Thermal correlation of the spin-½ XYZ model on the comb at T = 16

The infinite comb has sites A and B in each cell (x). With a bare letter meaning cell 0, the bonds of type 1 are the translates of A–A(1); those of type 2 are the translates of A–B. Each site has Pauli matrices X, Y, Z, and H is the sum of XᵢXⱼ − 2 YᵢYⱼ + 3 ZᵢZⱼ over bonds of type 1 and −(1/2) XᵢXⱼ + YᵢYⱼ − (3/2) ZᵢZⱼ over bonds of type 2. Bound ⟨Z₁Z₂⟩, where spin 1 is on A and spin 2 is on A(1), in any equilibrium state at temperature T = 16 that has all of H's symmetries.

Bounds are rounded outwards (lower ones down, upper ones up), unless marked "about". Gaps come from the printed numbers.

In equilibrium no local operator a can lower the free energy, which gives the energy–entropy balance ⟨a†[H,a]⟩/T ≥ ⟨a†a⟩ ln(⟨a†a⟩/⟨aa†⟩). The right side is convex, and so at least its tangent (1 + t)⟨a†a⟩ − c⟨aa†⟩ whenever c ≥ eᵗ.

Number the nearby sites 3 = A(−1), 4 = B, 5 = A(2), 6 = B(1). Then [H, X₁] = 4iZ₁Y₂ + 4iZ₁Y₃ + 6iY₁Z₂ + 6iY₁Z₃ − 2iZ₁Y₄ − 3iY₁Z₄ and [H, Z₁] = −2iY₁X₂ − 2iY₁X₃ − 4iX₁Y₂ − 4iX₁Y₃ + iY₁X₄ + 2iX₁Y₄, and so on. Symmetry, with complex conjugation, reduces the averages needed below to m₁ = ⟨Z₁Z₂⟩, m₂ = ⟨X₁X₂⟩, m₃ = ⟨Y₁Y₂⟩, m₄ = ⟨Y₁Y₄⟩, m₅ = ⟨Z₁Z₄⟩, m₆ = ⟨Y₂Y₃⟩, m₇ = ⟨Y₂Y₄⟩, m₈ = ⟨Z₂Z₃⟩, m₉ = ⟨Z₂Z₄⟩, m₁₀ = ⟨X₁X₄⟩, m₁₁ = ⟨X₂X₃⟩ and m₁₂ = ⟨X₂X₄⟩. Each inequality is scaled to whole numbers.

For a lower bound:
a = X₂ − X₁ − iY₁Z₂ + iZ₁Y₂ has ⟨a†a⟩ = 4 − 4m₁ − 4m₂ − 4m₃, ⟨aa†⟩ = 4 + 4m₁ − 4m₂ + 4m₃ and ⟨a†[H,a]⟩ = 8 − 32m₁ − 16m₂ + 8m₃ − 8m₄ + 12m₅ − 16m₆ + 8m₇ + 24m₈ − 12m₉ + 4m₁₀ + 8m₁₁ − 4m₁₂, and with t = 1, c = 11/4 gives 14 + 68m₁ − 16m₂ + 78m₃ − 2m₄ + 3m₅ − 4m₆ + 2m₇ + 6m₈ − 3m₉ + m₁₀ + 2m₁₁ − m₁₂ ≥ 0.
a = −iY₂ − X₁Z₂ − iY₁ − Z₁X₂ has ⟨a†a⟩ = 4 − 4m₁ + 4m₂ + 4m₃, ⟨aa†⟩ = 4 + 4m₁ − 4m₂ + 4m₃ and ⟨a†[H,a]⟩ = 16 − 40m₁ + 8m₂ + 32m₃ − 8m₄ + 12m₅ + 16m₆ − 8m₇ + 24m₈ − 12m₉ + 4m₁₀ − 8m₁₁ + 4m₁₂, and with t = 1, c = 11/4 gives 16 + 66m₁ − 74m₂ + 20m₃ − 2m₄ + 3m₅ + 4m₆ − 2m₇ + 6m₈ − 3m₉ + m₁₀ − 2m₁₁ + m₁₂ ≥ 0.
a = X₂ + X₁ + iY₁Z₂ + iZ₁Y₂ has ⟨a†a⟩ = 4 − 4m₁ + 4m₂ + 4m₃, ⟨aa†⟩ = 4 + 4m₁ + 4m₂ − 4m₃ and ⟨a†[H,a]⟩ = 40 − 64m₁ + 32m₂ + 56m₃ − 8m₄ + 12m₅ + 16m₆ − 8m₇ + 24m₈ − 12m₉ + 4m₁₀ − 8m₁₁ + 4m₁₂, and with t = 3/2, c = 9/2 gives 42 + 96m₁ + 40m₂ − 98m₃ − 2m₄ + 3m₅ + 4m₆ − 2m₇ + 6m₈ − 3m₉ + m₁₀ − 2m₁₁ + m₁₂ ≥ 0.
Added with weights 13, 3, 11, these make 692 + 2138m₁ + 10m₂ − 4m₃ − 54m₄ + 81m₅ + 4m₆ − 2m₇ + 162m₈ − 81m₉ + 27m₁₀ − 2m₁₁ + m₁₂ ≥ 0. As no m exceeds 1 in size, m₁ ≥ −560/1069, about −0.524.

For an upper bound:
a = X₁X₂ + Y₁Y₂ has ⟨a†a⟩ = 2 − 2m₁, ⟨aa†⟩ = 2 − 2m₁ and ⟨a†[H,a]⟩ = −24m₁ − 4m₂ + 8m₃ − 4m₄ + 12m₅ + 24m₈ − 12m₉ + 2m₁₀, and with t = 0, c = 1 gives −12m₁ − 2m₂ + 4m₃ − 2m₄ + 6m₅ + 12m₈ − 6m₉ + m₁₀ ≥ 0.
a = −iY₂ − X₁Z₂ + iY₁ + Z₁X₂ has ⟨a†a⟩ = 4 + 4m₁ + 4m₂ − 4m₃, ⟨aa†⟩ = 4 − 4m₁ − 4m₂ − 4m₃ and ⟨a†[H,a]⟩ = −32 − 56m₁ − 40m₂ + 48m₃ − 8m₄ + 12m₅ − 16m₆ + 8m₇ − 24m₈ + 12m₉ + 4m₁₀ − 8m₁₁ + 4m₁₂, and with t = 0, c = 1 gives −8 − 46m₁ − 42m₂ + 12m₃ − 2m₄ + 3m₅ − 4m₆ + 2m₇ − 6m₈ + 3m₉ + m₁₀ − 2m₁₁ + m₁₂ ≥ 0.
a = X₂ − X₁ + iY₁Z₂ − iZ₁Y₂ has ⟨a†a⟩ = 4 + 4m₁ − 4m₂ + 4m₃, ⟨aa†⟩ = 4 − 4m₁ − 4m₂ − 4m₃ and ⟨a†[H,a]⟩ = −8 − 32m₁ + 8m₃ − 8m₄ + 12m₅ + 16m₆ − 8m₇ − 24m₈ + 12m₉ + 4m₁₀ + 8m₁₁ − 4m₁₂, and with t = 1/2, c = 5/3 gives 2 − 176m₁ − 8m₂ − 146m₃ − 6m₄ + 9m₅ + 12m₆ − 6m₇ − 18m₈ + 9m₉ + 3m₁₀ + 6m₁₁ − 3m₁₂ ≥ 0.
a = −iY₂ + X₁Z₂ − iY₁ + Z₁X₂ has ⟨a†a⟩ = 4 + 4m₁ − 4m₂ + 4m₃, ⟨aa†⟩ = 4 − 4m₁ + 4m₂ + 4m₃ and ⟨a†[H,a]⟩ = −16 − 40m₁ + 8m₂ − 8m₄ + 12m₅ + 16m₆ − 8m₇ − 24m₈ + 12m₉ + 4m₁₀ + 8m₁₁ − 4m₁₂, and with t = 1/2, c = 5/3 gives −4 − 182m₁ + 158m₂ + 8m₃ − 6m₄ + 9m₅ + 12m₆ − 6m₇ − 18m₈ + 9m₉ + 3m₁₀ + 6m₁₁ − 3m₁₂ ≥ 0.
Added with weights 27, 24, 3, 7, these make −214 − 3230m₁ + 20m₂ + 14m₃ − 162m₄ + 324m₅ + 24m₆ − 12m₇ + 81m₁₀ + 12m₁₁ − 6m₁₂ ≥ 0. As no m exceeds 1 in size, m₁ ≤ 441/3230, about 0.137.

Imposing this for every a on k connected sites, at 12 equally spaced t up to ±0.6875, with stationarity and positive density matrices on k + 1 sites, is a semidefinite program. Gaps are relative to the size of a 14-site cluster's uncertified −0.18.
k | shapes of k sites | unknown averages | m₁ ≥ | m₁ ≤ | gap | time
1 | 2 | 6 | −1.000 | 0.670 | 928% | 0.5 s
2 | 2 | 12 | −0.299 | −0.082 | 121% | 0.3 s
3 | 2 | 87 | −0.234 | −0.129 | 58% | 2 s

At k = 3, the range is [−1.000, 1.000] without the balance inequalities, [−0.405, −0.128] with only the negative t, [−0.235, −0.111] with only the positive t, and [−0.239, −0.128] with four t up to ±0.5625. Leaving out stationarity changes neither end by as much as 0.001. At other temperatures, with the t spaced to suit, it is [−0.050, −0.043] at T = 64, [−0.104, −0.079] at T = 32, [−0.522, −0.161] at T = 8 and [−0.866, −0.115] at T = 4.